Casimir bounds for Mn₈Cr₄ as a 12-site fragment of the face-centred cubic lattice

Sites 1, 3, 4, 5, 8, 9, 10, 12 are Mn²⁺ (s = 5/2); sites 2, 6, 7, 11 are Cr³⁺ (s = 3/2). H = Σ J Sᵢ·Sⱼ over 23 bonds (model values, cm⁻¹):
J = 12 on 1–2, 1–6, 1–7, 2–3, 2–8, 2–9, 4–11, 5–6, 5–11, 6–12, 7–8, 7–12, 10–11, 11–12
J = 10 on 2–7, 6–7, 6–11
J = 4 on 3–8, 3–9, 4–5, 4–10, 5–10, 8–9
Bound E₀, the lowest of its 4.3×10⁸ energies, by splitting H into solvable pieces.

Bounds, including those in the coupled state's steps, are rounded outwards (lower ones down, upper ones up). Gaps, the slack and its shares come from the printed numbers.

If H is a sum of pieces, E₀ is at least the sum of their lowest eigenvalues. S(A) sums the spins on the sites A, so S(A)² = Σ s(s+1) + 2Σ Sᵢ·Sⱼ. Two such spins of sizes a and b, coupled to c (written a ⊗ b → c), have S(A)·S(B) = [c(c+1) − a(a+1) − b(b+1)]/2. Images are under the 8 symmetries generated by (4 10) and (1 12)(2 11)(3 4)(5 8)(6 7)(9 10).

Minimizing each bond, E₀ ≥ −14×12×(3/2)×(5/2 + 1) − 3×10×(3/2)×(3/2 + 1) − 6×4×(5/2)×(5/2 + 1) = −1204.5. That would need S₂·S(1,3,7,8,9) = −4×5.25 − 3.75 = −24.75, below its minimum −18.75.

A star is a site with some of its neighbours. A linear program shares the couplings among stars:
  10 S₂·S(1,3,7,8,9) ≥ −10×(3/2)×(23/2 + 1) = −187.5; likewise S₁₁·S(4,5,6,10,12)
  2 S₅·S(4,6,10,11) ≥ −2×(5/2)×(8 + 1) = −45; likewise S₈·S(2,3,7,9)
  5 S₆·S(1,5,7,12) ≥ −5×(3/2)×(9 + 1) = −75; likewise S₇·S(1,6,8,12)
  2 S₁·S(2,6,7) ≥ −2×(5/2)×(9/2 + 1) = −27.5; likewise S₁₂·S(6,7,11)
  2 S₃·S(2,8,9) ≥ −2×(5/2)×(13/2 + 1) = −37.5; likewise S₄·S(5,10,11), S₉·S(2,3,8) and S₁₀·S(4,5,11)
  5 S₆·S(1,5,12) ≥ −5×(3/2)×(15/2 + 1) = −63.75; likewise S₇·S(1,8,12)
Pairs in several pieces get their full J: 10 + 2 = 12 on 1–2, 2–3, 2–8; 2×5 + 2 = 12 on 1–6, 1–7, 5–6; 2×2 = 4 on 3–8, 3–9; 2×5 = 10 on 6–7 (and pairs equivalent by symmetry). So E₀ ≥ −2×187.5 − 2×45 − 2×75 − 2×27.5 − 4×37.5 − 2×63.75 = −947.5. No weights do better: ⟨Sᵢ·Sⱼ⟩ = −4.75 on 1–2, 11–12; −3.75 on 1–6, 2–8, 5–6, 5–11, 7–8, 7–12; −5.25 on 1–7, 6–12; −4 on 2–3, 2–9, 4–11, 10–11; −2.25 on 2–7, 6–7, 6–11; −7.5 on 3–8, 4–5, 5–10, 8–9; −7.25 on 3–9, 4–10 obeys all such inequalities at this energy. But it makes S(2,3,8,9)² = 30 + 2×(−2×4 − 3.75 − 2×7.5 − 7.25) = −38, below its minimum 0.

Adding triangles and tetrahedra:
  2 S₂·S(1,3,8,9) ≥ −2×(3/2)×(10 + 1) = −33; likewise S₁₁·S(4,5,10,12)
  6 S₂·S(1,3,9) ≥ −6×(3/2)×(15/2 + 1) = −76.5; likewise S₁₁·S(4,10,12)
  2 S(2,3,8,9)² ≥ 0; likewise S(4,5,10,11)²
  3 S₆·S(1,5,12) ≥ −3×(3/2)×(15/2 + 1) = −38.25; likewise S₇·S(1,8,12)
  2 S(1,2,7)² ≥ 2×(1/2)×(3/2) = 1.5; likewise S(6,11,12)²
  2.5 S(1,6,7)² ≥ 2.5×(1/2)×(3/2) = 1.875; likewise S(6,7,12)²
  3 S(2,7,8)² ≥ 3×(1/2)×(3/2) = 2.25; likewise S(5,6,11)²
  3 S₆·S(1,5) ≥ −3×(3/2)×(5 + 1) = −27; likewise S₇·S(8,12)
  S₁·S₆ ≥ −(3/2)×(5/2 + 1) = −5.25; likewise S₇·S₁₂
Pairs in several pieces get their full J: 6 + 4 + 2 = 12 on 1–2, 2–3, 2–8; 5 + 2×3 + 1 = 12 on 1–6; 5 + 4 + 3 = 12 on 1–7; 6 + 4 = 10 on 2–7; 6 + 2×3 = 12 on 5–6; 2×5 = 10 on 6–7 (and pairs equivalent by symmetry). Subtract the squares' s(s+1) terms, 34×3.75 + 27×8.75 = 363.75. So E₀ ≥ −2×33 − 2×76.5 − 2×38.25 + 2×1.5 + 2×1.875 + 2×2.25 − 2×27 − 2×5.25 − 363.75 = −712.5. Bicliques such as S(2,8)·S(3,7,9) gain nothing.

S(A)², S(B)² and S(A)·S(B) commute, so mixed pieces are solvable too, bonded or not:
  12 S₂·S(1,3,7,8,9) + 1.25 S(1,3,7,8,9)² is least at 3/2 ⊗ 13/2 → 5: 12×(−11.25) + 1.25×48.75 = −74.0625 [2 images]
  −2.5 S(1,7)·S(3,8,9) + 1.55 S(1,7)² + 0.75 S(3,8,9)² is least at 1 ⊗ 3/2 → 5/2: −2.5×1.5 + 1.55×2 + 0.75×3.75 = 2.1625 [2 images]
  6.4 S₆·S(1,5,7,12) + 0.7 S(1,5,7,12)² is least at 3/2 ⊗ 6 → 9/2: 6.4×(−10.5) + 0.7×42 = −37.8 [2 images]
  −1.4 S(1,6)·S(7,8) + 0.35 S(1,6)² + 1.05 S(7,8)² is least at 2 ⊗ 1 → 3: −1.4×2 + 0.35×6 + 1.05×2 = 1.4 [2 images]
  3.5 S₆·S(1,5) − 0.7 S(1,5)² is least at 3/2 ⊗ 5 → 7/2: 3.5×(−9) − 0.7×30 = −52.5 [2 images]
  −2.8 S₁·S₁₂ ≥ −2.8×(5/2)×(5/2) = −17.5
  −2 S₂·S₇ ≥ −2×(3/2)×(3/2) = −4.5; likewise S₆·S₁₁
Pairs in several pieces get their full J: 2.5 − 2.5 = 0 on 1–3, 3–7; 1.4 − 1.4 = 0 on 1–5, 5–7; 6.4 + 3.5 + 1.4 + 0.7 = 12 on 1–6; 6.4 + 3.1 + 2.5 + 1.4 − 1.4 = 12 on 1–7; 2.5 + 1.4 − 1.4 − 2.5 = 0 on 1–8; 2×1.4 − 2.8 = 0 on 1–12; 12 − 2 = 10 on 2–7; 2.5 + 1.5 = 4 on 3–8, 3–9; 6.4 + 3.5 + 2.5 + 2.1 − 2.5 = 12 on 5–6; 2×6.4 − 2×1.4 = 10 on 6–7 (and pairs equivalent by symmetry). Subtract the squares' s(s+1) terms, 9.8×3.75 + 21.8×8.75 = 227.5. So E₀ ≥ −2×74.0625 + 2×2.1625 − 2×37.8 + 2×1.4 − 2×52.5 − 17.5 − 2×4.5 − 227.5 = −575.6.

Any state's mean energy bounds E₀ from above. A collinear state with 2, 3, 4, 6, 7, 11 down frustrates 2–3, 2–7, 4–11, 5–10, 6–7, 6–11, 8–9 and gives −12×45 − 4×25 + 3×22.5 + 2×25 + 2×45 = −432.5. In a coupled state Sᵢ acts as gᵢS(A) (projection theorem), with g = 1 at first. Joining A to B adds the energy K times the product S(A)·S(B), where K = Σ J gᵢgⱼ over the bonds between them:
  Align S(1,8) to 5: g = 1/2.
  S₃ with S₉, 5/2 ⊗ 5/2 → 1: product (2 − 8.75 − 8.75)/2 = −7.75, K = 4, energy −31; g scales by 1/2 and 1/2.
  S(1,8) with S(3,9), 5 ⊗ 1 → 6: product (42 − 30 − 2)/2 = 5, K = 2×4×(1/2)×(1/2) = 2, energy 10; g scales by (30 + 5)/42 = 5/6 and 1/6.
  S(1,3,8,9) with S₂, 6 ⊗ 3/2 → 9/2: product (24.75 − 42 − 3.75)/2 = −10.5, K = 2×12×(5/12) + 2×12×(1/12) = 12, energy −126; g scales by (42 − 10.5)/24.75 = 14/11 and −3/11.
  S(1,2,3,8,9) with S₁₂, 9/2 ⊗ 5/2 → 7: product (56 − 24.75 − 8.75)/2 = 11.25, K = 0, energy 0; g scales by (24.75 + 11.25)/56 = 9/14 and 5/14.
  S₄ with S₁₀, 5/2 ⊗ 5/2 → 2: product (6 − 8.75 − 8.75)/2 = −5.75, K = 4, energy −23; g scales by 1/2 and 1/2.
  S(1,2,3,8,9,12) with S₇, 7 ⊗ 3/2 → 11/2: product (35.75 − 56 − 3.75)/2 = −12, K = 2×12×(15/44) + 10×(−27/154) + 12×(5/14) = 75/7, energy −900/7; g scales by (56 − 12)/35.75 = 16/13 and −3/13.
  S(1,2,3,7,8,9,12) with S₅, 11/2 ⊗ 5/2 → 8: product (72 − 35.75 − 8.75)/2 = 13.75, K = 0, energy 0; g scales by (35.75 + 13.75)/72 = 11/16 and 5/16.
  S(1,2,3,5,7,8,9,12) with S₆, 8 ⊗ 3/2 → 13/2: product (48.75 − 72 − 3.75)/2 = −13.5, K = 12×(15/52) + 12×(5/16) + 10×(−33/208) + 12×(55/182) = 6735/728, energy < −124.893; g scales by (72 − 13.5)/48.75 = 6/5 and −1/5.
  S(1,2,3,5…9,12) with S(4,10), 13/2 ⊗ 2 → 17/2: product (80.75 − 48.75 − 6)/2 = 13, K = 2×4×(3/8)×(1/2) = 1.5, energy 19.5; g scales by (48.75 + 13)/80.75 = 13/17 and 4/17.
  S(1…10,12) with S₁₁, 17/2 ⊗ 3/2 → 7: product (56 − 80.75 − 3.75)/2 = −14.25, K = 2×12×(2/17) + 12×(39/136) + 10×(−13/85) + 12×(33/119) = 1919/238, energy < −114.898.
So E₀ ≤ −31 + 10 − 126 − 23 − 900/7 − 124.893 + 19.5 − 114.898 < −518.86, with S = 7.

method | certified E₀ | relative gap to −532.70
23 bonds | ≥ −1204.50 | 126%
+ 150 stars | ≥ −947.50 | 78%
+ 16 triangles and tetrahedra | ≥ −712.50 | 34%
+ 17 bicliques | ≥ −712.50 | 34%
13 pieces as above | ≥ −575.60 | 8.1%
best mixed pieces found on pairs, ≤ 6 connected sites, stars or bicliques (0.4 s) | ≥ −564.88 | 6.0%
SDP, ⟨O†O⟩ ≥ 0 for O linear in the spins (26 moments, <0.1 s) | ≥ −688.83 | 29%
SDP, O quadratic (654 moments, 0.7 s) | ≥ −535.17 | 0.46%
collinear | ≤ −432.50 | 19%
coupled | ≤ −518.86 | 2.6%
matrix-product state (80 multiplets kept, S = 8, 9 s) | ≤ −532.70 | 0

Uncertified ⟨Sᵢ·Sⱼ⟩, averaged over images, in the matrix-product state (coupled state in brackets): −4.06 (−4.16) on 1–2, −4.08 (−4.09) on 1–6, −4.03 (−4.09) on 1–7, −1.80 (−1.28) on 2–3, 1.94 (2.14) on 2–7, −4.10 (−4.23) on 2–8, 2.32 (1.84) on 3–8, −5.75 (−6.75) on 3–9, −4.39 (−4.15) on 5–6, 1.92 (2.14) on 6–7. The last split's slack, −532.7 + 575.6 = 42.9, divides among its pieces by how far their means in that state (from unrounded correlations) exceed their minima:
piece | mean | minimum | share with images
−2.5 S(1,7)·S(3,8,9) + 1.55 S(1,7)² + 0.75 S(3,8,9)² | 14.6 | 2.1625 | 58%
−1.4 S(1,6)·S(7,8) + 0.35 S(1,6)² + 1.05 S(7,8)² | 4.15 | 1.4 | 13%
3.5 S₆·S(1,5) − 0.7 S(1,5)² | −50.1 | −52.5 | 11%
12 S₂·S(1,3,7,8,9) + 1.25 S(1,3,7,8,9)² | −71.75 | −74.0625 | 11%
−2 S₂·S₇ | −3.89 | −4.5 | 3%
6.4 S₆·S(1,5,7,12) + 0.7 S(1,5,7,12)² | −37.26 | −37.8 | 3%
−2.8 S₁·S₁₂ | −16.76 | −17.5 | 2%
Rounding makes the shares total 101%.